Cluster expansion of a lattice gas on the breathing kagome lattice: how to share the energy among clusters

The infinite breathing kagome lattice has sites (0,0), (2,0), (0,2), repeated with periods (5,0) and (0,5), with metric R² = x² + xy + y². Each site has an occupation n = 0 or 1, and H = Σ V nᵢnⱼ + Σ W nᵢnⱼnₖ − Σ μ nᵢ, counting each pair once, with couplings labelled by symmetry class. W acts on every image of the equilateral triangle (0,0), (2,0), (0,2) (1/3 per site).

class | R² | example | pairs per site
1 | 4 | (0,0) to (2,0) | 1
2 | 9 | (−3,0) to (0,0) | 1
4 | 25 | (0,0) to (5,0) | 2

Bound the ground-state energy per site, E₀, for (V₁, V₂, V₄, W, μ) = (4, −1, 1, 1, 4), (3, 1, 1, −1, 5) and (6, −2, 1, 1, 8).

With spatial averages θ = ⟨n⟩, P = ⟨nᵢnⱼ⟩ and T = ⟨nᵢnⱼnₖ⟩, the energy per site is E = V₁P₁ + V₂P₂ + 2V₄P₄ + (1/3)WT − μθ. If a cluster's energy ε averages to E over its symmetry images, then E₀ ≥ min ε. Equal shares divide each coefficient by the number of such terms in the cluster. Optimized shares, from a linear program, move weight between terms that are congruent under the lattice's symmetries. Consistent marginals also allow differences of congruent products that are not in H, which average to zero too. Every bound is checked exactly on all states. The clusters need not be nested, and a site's letter also stands for its value.

sites | cluster | terms in θ, P₁, P₂, P₄, T | states up to symmetry
5 | a (0,−3), b (−3,0), c (0,0), d (2,0), e (0,2) | 5, 3, 3, 2, 1 | 20
7 | a (0,−3), b (−5,0), c (−3,0), d (0,0), e (2,0), f (−5,2), g (0,2) | 7, 6, 3, 4, 2 | 72
9 | a (0,−5), b (2,−5), c (0,−3), d (−5,0), e (−3,0), f (0,0), g (2,0), k (−5,2), l (0,2) | 9, 9, 3, 6, 3 | 104
12 | a (5,−3), b (0,0), c (2,0), d (5,0), e (7,0), f (0,2), g (5,2), k (−3,5), l (0,5), m (2,5), o (5,5), p (0,7) | 12, 9, 9, 12, 3 | 752

The 5-site cluster can be checked by hand. The table below lists its states up to symmetry, with their sums of the terms in θ, P₁, P₂, P₄, T, and their energies.
For (4, −1, 1, 1, 4), equal shares for (θ, P₁, P₂, P₄, T) are (−4/5, 4/3, −1/3, 1, 1/3), which gives ε₁ ≥ −17/5. Adding −(13/15)(d + e) + (13/15)(a + b) + (1/3)de − (1/6)(cd + ce), which averages to 0, gives ε₁′ ≥ −5/3.
For (3, 1, 1, −1, 5), equal shares are (−1, 1, 1/3, 1, −1/3), which gives ε₂ ≥ −2. Adding −(1/6)(d + e) − (2/3)c + (1/2)(a + b) − (1/3)de + (1/6)(cd + ce) + (1/6)(ac + bc) − (1/3)ab, which averages to 0, gives ε₂′ ≥ −5/3.
For (6, −2, 1, 1, 8), equal shares are (−8/5, 2, −2/3, 1, 1/3), which gives ε₃ ≥ −34/5. Adding −(7/5)(d + e) + (7/5)(a + b), which averages to 0, gives ε₃′ ≥ −4.

abcde | sums of its terms | 15ε₁ | 30ε₁′ | 3ε₂ | 6ε₂′ | 15ε₃ | 15ε₃′
00000 | 0, 0, 0, 0, 0 | 0 | 0 | 0 | 0 | 0 | 0
00001 | 1, 0, 0, 0, 0 | −12 | −50 | −3 | −7 | −24 | −45
00011 | 2, 1, 0, 0, 0 | −4 | −50 | −3 | −10 | −18 | −60
00100 | 1, 0, 0, 0, 0 | −12 | −24 | −3 | −10 | −24 | −24
00101 | 2, 1, 0, 0, 0 | −4 | −39 | −3 | −10 | −18 | −39
00111 | 3, 3, 0, 0, 1 | 29 | 6 | −1 | −8 | 23 | −19
01000 | 1, 0, 0, 0, 0 | −12 | 2 | −3 | −3 | −24 | −3
01001 | 2, 0, 0, 0, 0 | −24 | −48 | −6 | −10 | −48 | −48
01010 | 2, 0, 0, 1, 0 | −9 | −18 | −3 | −4 | −33 | −33
01011 | 3, 1, 0, 1, 0 | −1 | −18 | −3 | −7 | −27 | −48
01100 | 2, 0, 1, 0, 0 | −29 | −32 | −5 | −10 | −58 | −37
01101 | 3, 1, 1, 0, 0 | −21 | −47 | −5 | −10 | −52 | −52
01110 | 3, 1, 1, 1, 0 | −6 | −17 | −2 | −4 | −37 | −37
01111 | 4, 3, 1, 1, 1 | 27 | 28 | 0 | −2 | 4 | −17
11000 | 2, 0, 1, 0, 0 | −29 | −6 | −5 | −6 | −58 | −16
11001 | 3, 0, 1, 1, 0 | −26 | −26 | −5 | −7 | −67 | −46
11011 | 4, 1, 1, 2, 0 | −3 | 4 | −2 | −4 | −46 | −46
11100 | 3, 0, 3, 0, 0 | −51 | −50 | −6 | −10 | −102 | −60
11101 | 4, 1, 3, 1, 0 | −28 | −35 | −3 | −4 | −81 | −60
11111 | 5, 3, 3, 2, 1 | 20 | 40 | 2 | 4 | −25 | −25

For (4, −1, 1, 1, 4), take particles only where x − y ≡ 0 mod 3 (9-site cell). Its moments (θ, P₁, P₂, P₄, T) are (1/3, 0, 1/3, 0, 0), so E₀ ≤ −5/3. The table gives a lowest state of each cluster under equal shares, and its lower bounds. Gaps, in brackets, are relative to the ordering energy (a uniformly random configuration’s energy minus this one’s), −17/24 + 5/3 = 23/24. Consistent marginals gain nothing over optimized shares on these clusters.

sites | lowest state | equal | optimized
5 | 11100 | −17/5 (181%) | −5/3
7 | 1011000 | −19/7 (109%) | −5/3
9 | 001011000 | −7/3 (70%) | −5/3
12 | 100011011010 | −2 (35%) | −5/3

So E₀ = −5/3. On 5 sites equal shares pick 11100, which, averaged over the cluster's symmetries, gives ⟨a⟩ = 1 but ⟨d⟩ = 0, although these are congruent.

For (3, 1, 1, −1, 5), take particles only where x − y ≡ 0, 7, 8 mod 15 (9-site cell). Its moments are (1/3, 0, 0, 0, 0), so E₀ ≤ −5/3. Gaps, in brackets, are relative to the ordering energy, −25/24 + 5/3 = 5/8. Consistent marginals gain nothing over optimized shares on these clusters.

sites | lowest state | equal | optimized
5 | 01001 | −2 (53%) | −5/3
7 | 1100100 | −15/7 (76%) | −5/3
9 | 110100111 | −7/3 (107%) | −5/3
12 | 110010010011 | −5/2 (133%) | −5/3

So E₀ = −5/3. On 5 sites equal shares pick 01001, which gives ⟨c⟩ = 0 but ⟨d⟩ = 1/2.

For (6, −2, 1, 1, 8), take vacancies only where x − y ≡ 0 mod 3 (9-site cell). Its moments are (2/3, 1/3, 2/3, 1/3, 0), so E₀ ≤ −4. Gaps, in brackets, are relative to the ordering energy, −59/24 + 4 = 37/24. Consistent marginals gain nothing over optimized shares on these clusters.

sites | lowest state | equal | optimized
5 | 11100 | −34/5 (182%) | −4
7 | 1011000 | −38/7 (93%) | −4
9 | 001011000 | −14/3 (43%) | −4
12 | 101101111110 | −5 (65%) | −4

So E₀ = −4.

The linear programs for the two largest clusters took 0.05 s on 9 sites and 0.2 s on 12 sites.